Handy–Bessis bounds for the well 2 exp(2x) + 2 exp(x) + exp(−x)

A particle on the whole line has H = p² + V, with V = 2 exp(2x) + 2 exp(x) + exp(−x) and ħ = 2m = 1. Bound the lowest level, E₀.

Bounds, including derived ones, are rounded outwards (lower ones down, upper ones up). Widths and widening factors come from the printed numbers.

In z = eˣ the potential is 2z² + 2z + z⁻¹, and a prime is d/dx = z d/dz. The lowest state has no node, so μₜ = ∫zᵗψ dx are the moments of a positive measure. For a test function h, (H − E)h = R with
  R = −h″ + (2z² + 2z + z⁻¹ − E)h.
At E = E₀, ∫Rψ dx = 0. Taking h = zᵗ for any integer t gives
  2μₜ₊₂ + 2μₜ₊₁ − [t² + E]μₜ + μₜ₋₁ = 0
With μ₀ = 1, in terms of E, μ₁ and μ₋₁,
  μ₂ = 0.5E − μ₁ − 0.5μ₋₁
  μ₋₂ = −2 − 2μ₁ + μ₋₁ + Eμ₋₁
  μ₃ = −0.5 − 0.5E + 1.5μ₁ + 0.5Eμ₁ + 0.5μ₋₁
  μ₋₃ = −10 − 2E − 8μ₁ − 2Eμ₁ + 2μ₋₁ + 5Eμ₋₁ + E²μ₋₁

Their Hankel matrix must be positive, also when weighted by z. Where that fails, some h has R > 0, which the integral above forbids at E₀. At E = 4.25,
  h = 100000z² − 400000z + 550000 − 75000z⁻¹ + 4000z⁻² + z⁻³
  h″ = 400000z² − 400000z − 75000z⁻¹ + 16000z⁻² + 9z⁻³
  R = 200000z⁴ − 600000z³ − 525000z² + 3150000z − 2879500 + 951752z⁻¹ − 107998z⁻² + 3986.75z⁻³ + z⁻⁴
R is positive for z > 0, with minimum 5200 at z ≈ 0.499. As h > 0 too, the local energy E + R/h exceeds E, and E₀ > 4.25 (Barta).
At E = 4.2,
  h = 30000z³ + 100000z² − 600000z + 940000 − 130000z⁻¹ + 7000z⁻² + z⁻⁴
  h″ = 270000z³ + 400000z² − 600000z − 130000z⁻¹ + 28000z⁻² + 16z⁻⁴
  R = 60000z⁵ + 260000z⁴ − 1396000z³ − 110000z² + 4840000z − 4794000 + 1630000z⁻¹ − 187398z⁻² + 7002z⁻³ − 20.2z⁻⁴ + z⁻⁵
R is positive for z > 0, with minimum 8200 at z ≈ 0.503. Also h > 0, so E₀ > 4.2.
At E = 9,
  h = 5000000z³ − 40000000z² + 120000000z − 117000000 + 19000000z⁻¹ − 1000000z⁻² + 20000z⁻³ + z⁻⁴
  h″ = 45000000z³ − 160000000z² + 120000000z + 19000000z⁻¹ − 4000000z⁻² + 180000z⁻³ + 16z⁻⁴
  R = 10000000z⁵ − 70000000z⁴ + 70000000z³ + 531000000z² − 1436000000z + 1209000000 − 308960000z⁻¹ + 32040002z⁻² − 1359998z⁻³ + 19975z⁻⁴ + z⁻⁵
R is positive for z > 0, with minimum 1.6×10⁶ at z ≈ 0.131. Here h changes sign at z ≈ 0.112 and 1.42. Kept only where h < 0, so that hR < 0, the test function is a trial state of energy below E, so E₀ < 9.
The table has the best bounds found as more moments are used, each with an exactly checked h. Diagonalization guides the search for E. The interval's width is relative to the first excitation energy, E₁ − E₀ ≈ 3.53.

moments | matrix size | E₀ | width | seconds
z⁻² to z² | 3 | ≥ 3.4 | — | 0.03
z⁻³ to z³ | 4 | ≥ 3.7 | — | 0.03
z⁻⁴ to z⁴ | 5 | ≥ 4.3 | — | 0.04
z⁻⁵ to z⁵ | 6 | [4.5, 8.0] | 0.99 | 0.06
z⁻⁶ to z⁶ | 7 | [4.74, 6.2] | 0.41 | 0.07
z⁻⁷ to z⁷ | 8 | [4.88, 6.0] | 0.32 | 0.08
z⁻⁸ to z⁸ | 9 | [4.91, 5.54] | 0.18 | 0.09
z⁻¹⁰ to z¹⁰ | 11 | [5.01, 5.37] | 0.10 | 0.1
z⁻¹² to z¹² | 13 | [5.07, 5.29] | 0.062 | 0.2
z⁻¹⁴ to z¹⁴ | 15 | [5.12, 5.24] | 0.034 | 0.3
z⁻¹⁶ to z¹⁶ | 17 | [5.148, 5.214] | 0.019 | 0.4

With moments from z⁻¹⁰ to z¹⁰: leaving out the matrix weighted by z widens the interval to [4.27, 18.9], by a factor of 41.

Let E* be the lowest level for V = 2 exp(2x) + exp(x) + exp(−x). With test functions h,
  R = −h″ + (2z² + z + z⁻¹ − E)h
  2μₜ₊₂ + μₜ₊₁ − [t² + E]μₜ + μₜ₋₁ = 0
  μ₂ = 0.5E − 0.5μ₁ − 0.5μ₋₁
  μ₋₂ = −1 − 2μ₁ + μ₋₁ + Eμ₋₁
  μ₃ = −0.5 − 0.25E + 0.75μ₁ + 0.5Eμ₁ + 0.25μ₋₁
At E = 3.7,
  h = 50000z² − 200000z + 290000 − 45000z⁻¹ + 3000z⁻² + z⁻³
  h″ = 200000z² − 200000z − 45000z⁻¹ + 12000z⁻² + 9z⁻³
  R = 100000z⁴ − 350000z³ − 5000z² + 1190000z − 1312000 + 504502z⁻¹ − 68099z⁻² + 2987.3z⁻³ + z⁻⁴
R is positive for z > 0, with minimum 2000 at z ≈ 0.559. Also h > 0, so E* > 3.7.
At E = 9,
  h = 2000000z³ − 17000000z² + 56000000z − 61000000 + 9700000z⁻¹ − 500000z⁻² + 10000z⁻³ + z⁻⁴
  h″ = 18000000z³ − 68000000z² + 56000000z + 9700000z⁻¹ − 2000000z⁻² + 90000z⁻³ + 16z⁻⁴
  R = 4000000z⁵ − 32000000z⁴ + 59000000z³ + 157000000z² − 618600000z + 613700000 − 158480000z⁻¹ + 16210002z⁻² − 679999z⁻³ + 9975z⁻⁴ + z⁻⁵
R is positive for z > 0, with minimum 1.3×10⁶ at z ≈ 0.124. Here h changes sign at z ≈ 0.107 and 1.67, so E* < 9.
Moments from z⁻¹⁶ to z¹⁶ put E* in [4.599, 4.660], and E* − E₀ in [−0.615, −0.488].